Spin-3/2 Ising model on the ruby lattice, with J₁, J₂, J₃, h and D

The infinite ruby lattice has sites (−1,−1), (2,−1), (1,1), (3,1), (−1,2), (1,3), repeated with periods (5,0) and (0,5), with metric R² = x² + xy + y². Each site has a doubled spin S = ±1 or ±3, and H = Σ J SᵢSⱼ + Σ D Sᵢ² − Σ h Sᵢ, counting each pair once, with couplings labelled by symmetry class.

class | R² | example | pairs per site
1 | 3 | (2,−1) to (1,1) | 1
2 | 4 | (1,1) to (3,1) | 1
3 | 7 | (4,−1) to (1,1) | 1

Bound the ground-state energy per site, E₀, for (J₁, J₂, J₃, h, D) = (12, 7, 8, 42, 12), (5, 5, 1, 60, 4), (−3, 2, 1, 2, −1) and (10, 9, 3, 70, 8).

With spatial averages M = ⟨S⟩, Q = ⟨S²⟩ and C = ⟨SᵢSⱼ⟩, the energy per site is E = J₁C₁ + J₂C₂ + J₃C₃ − hM + DQ. An inequality that holds in every state of a small cluster can be averaged over all the cluster's symmetry images. That makes it a linear constraint on these moments in any configuration, periodic or not. Below, a, b, c, … are the values on a cluster's sites, in order, and brackets give the classes of their pairs. Each step adds a constraint that the last optimum violates, and minimizes E again. The steps were picked from a wider search, with the final certificate known.

For (12, 7, 8, 42, 12), E = −42M + 12Q + 12C₁ + 7C₂ + 8C₃. Term by term, E ≥ −357 at the moments (M, Q, C₁, C₂, C₃) = (3, 1, −9, −9, −9).
On the site a (1,1), ⟨(a−2)²⟩ = 4 − 4M + Q ≥ 1, as the sum is odd, so L₁ = 3 − 4M + Q ≥ 0. It was −8 at the last optimum; now linear programming gives E ≥ −273 at (1, 1, −9, −9, −9).
On (2,−1), (1,1) [in class 1], (a+b−1)² ≥ 1 gives L₂ = −2M + Q + C₁ ≥ 0. It was −10; now E ≥ −189 at (3, 9, −3, −9, −9).
On (4,−1), (1,1) [in class 3], (a+b−1)² ≥ 1 gives L₃ = −2M + Q + C₃ ≥ 0. It was −6; now E ≥ −141 at (3, 9, −3, −9, −3).
On (1,1), (3,1) [in class 2], (a+b−1)² ≥ 1 gives L₄ = −2M + Q + C₂ ≥ 0. It was −6; now E ≥ −135 at (0, 9, −9, −9, −9).
On the rectangle a (2,−1), b (4,−1), c (1,1), d (3,1) [ac, bd in class 1; ab, cd in 2; ad, bc in 3], ⟨(a+b+c+d−3)²⟩ = 9 − 24M + 4Q + 4C₁ + 4C₂ + 4C₃ ≥ 1, so L₅ = 2 − 6M + Q + C₁ + C₂ + C₃ ≥ 0. It was −16; now E ≥ −53 at (−3, 3, −9, −5, −9).
On the sites of L₅, ⟨(a+b+c+d−1)²⟩ = 1 − 8M + 4Q + 4C₁ + 4C₂ + 4C₃ ≥ 1, so L₆ = −2M + Q + C₁ + C₂ + C₃ ≥ 0. It was −14; now E ≥ −17 at (1/2, 9, −8, 8, −8).
On the sites of L₂, −3a − 3b + ab ≥ −9 in all 4² states, so L₇ = 9 − 6M + C₁ ≥ 0. It was −2; now E ≥ −15 at (1/2, 7, −6, 6, −6).
The certificate is E + 15 = 4L₂ + L₃ + 3L₅ + 4L₆ + L₇, in which no term is negative. From above, a search of periodic cells suggests S = +1 at (3,1); S = −3 at (−1,−3), (−1,4); S = −1 at (−1,−1), (2,−1), (−1,2), (2,4); otherwise S = +3, with periods (5,0), (−5,10) (12-site cell). Per cell SᵢSⱼ sums to −56 over 12, 56 over 12 and −56 over 12 pairs, and the moments are (1/2, 17/3, −14/3, 14/3, −14/3), so −15 ≤ E₀ ≤ −41/3. The gap, 4/3, comes from L₇ = 4/3. The search did not close it.
Relative to the ordering energy (a uniformly random configuration’s energy minus this one’s), 60 + 41/3 = 221/3, the gap went 466%, 352%, 238%, 173%, 165%, 53%, 4.5%, 1.8%, and dropping one constraint widens it to 37% (L₂), 5.9% (L₃), 18% (L₅), 53% (L₆) or 4.5% (L₇). The simpler choice of S = −3 where x ≡ 1, 3 mod 5; otherwise S = +3 (6-site cell) has moments (0, 9, −9, 9, −9), so the certificate's nonzero term is L₅ = 2, and it lies 3·2 = 6 above the lower bound.

For (5, 5, 1, 60, 4), E = −60M + 4Q + 5C₁ + 5C₂ + C₃. With L₁ to L₇, E ≥ −113 at (3, 9, 9, −3, 1).
On (1,1), (3,1), (1,3) [all pairs in class 2], (a+b+c−6)² ≥ 1 gives L₈ = 35 − 36M + 3Q + 6C₂ ≥ 0. It was −64; now E ≥ −613/9 at (17/9, 41/9, 7/3, 29/9, −7/9).
On the sites of L₂, (a+b−3)² ≥ 1 gives L₉ = 4 − 6M + Q + C₁ ≥ 0. It was −4/9; now E ≥ −407/6 at (23/12, 5, 5/2, 19/6, −7/6).
On the sites of L₅, ⟨(a+b+c+d−7)²⟩ = 49 − 56M + 4Q + 4C₁ + 4C₂ + 4C₃ ≥ 1, so L₁₀ = 12 − 14M + Q + C₁ + C₂ + C₃ ≥ 0. It was −16/3; now E ≥ −383/6 at (5/4, 5, −3/2, −5/6, 17/6).
On the sites of L₈, (a+b+c−4)² ≥ 1 gives L₁₁ = 5 − 8M + Q + 2C₂ ≥ 0. It was −5/3; now E ≥ −63 at (5/3, 5, 1, 5/3, 11/3).
The certificate is E + 63 = 3L₇ + (1/2)L₈ + L₉ + L₁₀ + (1/2)L₁₁. Take S = −1 where 4x − y ≡ 2, 14 mod 15; S = +1 for 1, 3, 6, 13; otherwise S = +3 (18-site cell). Per cell SᵢSⱼ sums to 18 over 18, 30 over 18 and 66 over 18 pairs, which matches the optimum, so E₀ = −63.
Relative to the ordering energy, 20 + 63 = 83, the gap went 60%, 6.2%, 5.8%, 1.0%, 0, and dropping one constraint reopens it to 14% (L₇), 4.8% (L₈), 1.6% (L₉), 5.8% (L₁₀) or 1.0% (L₁₁). For general couplings the multipliers are (2J₁ + J₂ − J₃ − 2D)/2 on L₇, (h − 6J₁ − 4J₂ − 4J₃)/12 on L₈, (2D − J₂ − J₃)/2 on L₉, J₃ on L₁₀ and (6J₁ + 6J₂ + 2J₃ − h)/4 on L₁₁. Varying h alone, the proof holds for 54 ≤ h ≤ 62.

For (−3, 2, 1, 2, −1), E = −2M − Q − 3C₁ + 2C₂ + C₃. With L₁ to L₁₁, E ≥ −62 at (−1/2, 9, 9, −9, −9).
On the sites of L₈, (a+b+c)² ≥ 1 gives L₁₂ = −1 + 3Q + 6C₂ ≥ 0. It was −28; now E ≥ −161/3 at (2/3, 9, 9, −13/3, −23/3).
On the sites of L₃, −3a − 3b + ab ≥ −9 in all 4² states, so L₁₃ = 9 − 6M + C₃ ≥ 0. It was −8/3, but (0, 9, 9, −13/3, −9) still reaches −161/3.
On (2,−1), (1,1), (3,1) [ab in 1; bc in 2; ac in 3], (3a−2b+c−1)² ≥ 1 gives L₁₄ = −2M + 7Q − 6C₁ − 2C₂ + 3C₃ ≥ 0. It was −28/3; now E ≥ −154/3 at (7/12, 9, 9, −13/3, −11/2).
On the sites of L₈, (a+b+c−2)² ≥ 1 gives L₁₅ = 1 − 4M + Q + 2C₂ ≥ 0. It was −1; now E ≥ −51 at (1/3, 9, 9, −13/3, −17/3).
On the sites of L₈, ab + ac + bc ≥ −9 in all 4³ states, so L₁₆ = 3 + C₂ ≥ 0. It was −4/3; now E ≥ −48 at (3/4, 9, 9, −3, −9/2).
On the sites of L₁₄, (3a−3b+c)² ≥ 1 gives L₁₇ = −1 + 19Q − 18C₁ − 6C₂ + 6C₃ ≥ 0. It was −1; now E ≥ −431/9 at (7/9, 9, 9, −3, −13/3).
On the sites of L₅, ⟨(b+c−a−d+1)²⟩ = 1 + 4Q − 4C₁ − 4C₂ + 4C₃ ≥ 1, so L₁₈ = Q − C₁ − C₂ + C₃ ≥ 0. It was −4/3; now E ≥ −47 at (1, 9, 9, −3, −3).
The certificate is E + 47 = (1/3)L₁₃ + (8/3)L₁₆ + (2/3)L₁₈ + (5/3)(9 − Q) + (7/3)(9 − C₁). Take S = −3 where x − y ≡ 0 mod 3; otherwise S = +3 (18-site cell). Per cell SᵢSⱼ sums to 162 over 18, −54 over 18 and −54 over 18 pairs, which matches the optimum, so E₀ = −47.
Relative to the ordering energy, −5 + 47 = 42, the gap went 36%, 16%, 16%, 10%, 9.5%, 2.4%, 2.1%, 0, and dropping one constraint reopens it to 6.3% (L₁₆) or 2.1% (L₁₈). Dropping just L₁₃ costs nothing. For general couplings the multipliers are h/6 on L₁₃, (6J₂ + 6J₃ − h)/6 on L₁₆, (6J₃ − h)/6 on L₁₈, (6J₃ − h − 6D)/6 on (9 − Q) and (h − 6J₁ − 6J₃)/6 on (9 − C₁). Varying h alone, the proof holds for 0 ≤ h ≤ 6.

For (10, 9, 3, 70, 8), E = −70M + 8Q + 10C₁ + 9C₂ + 3C₃. With L₁ to L₁₈, E ≥ −60 at (1, 5, −3, −1, 3).
On a (1,1), b (3,1), c (−1,2), d (4,2), e (1,3), add these lines, whose means follow the arrows:
  −4e − 8(c + d) − 15(a + b) → −50M
  3(a² + b²) + c² + d² → 8Q
  4(ac + bd) → 8C₁
  3ab + 2(ae + be) → 7C₂
Over 4⁵ states the least sum is −39, so L₁₉ = 39 − 50M + 8Q + 8C₁ + 7C₂ ≥ 0. It was −2; now E ≥ −532/9 at (1, 49/9, −3, −11/9, 25/9).
On a cluster of 9 sites, optimized weights (not listed), checked on all 4⁹ states, give L₂₀ = 45 − 58M + 6Q + 8C₁ + 7C₂ + 4C₃ ≥ 0. It was −16/9; now E ≥ −58 at (2/3, 19/3, −5, −7/3, 3).
The certificate is E + 58 = (1/2)L₅ + (3/2)L₇ + (3/4)L₁₅ + (3/8)L₁₉ + (5/8)L₂₀. Take S = −3 where 4x − y ≡ 2, 14 mod 15; S = −1 for 1, 3, 6, 13; otherwise S = +3 (18-site cell). Per cell SᵢSⱼ sums to −90 over 18, −42 over 18 and 54 over 18 pairs, which matches the optimum, so E₀ = −58.
Relative to the ordering energy, 40 + 58 = 98, the gap went 2.0%, 1.1%, 0, and dropping one constraint reopens it to 2.4% (L₇), 0.59% (L₁₅), 0.51% (L₁₉) or 1.1% (L₂₀). Dropping just L₅ costs nothing. As C₃ = 3 + (1/2)L₅ − (1/2)L₇ − (1/4)L₁₅ − (1/8)L₁₉ + (1/8)L₂₀, any configuration within ε of E₀ has 3 − (1/3)ε ≤ C₃ ≤ 3 + ε.

The searches whose results were kept took 0.6 s.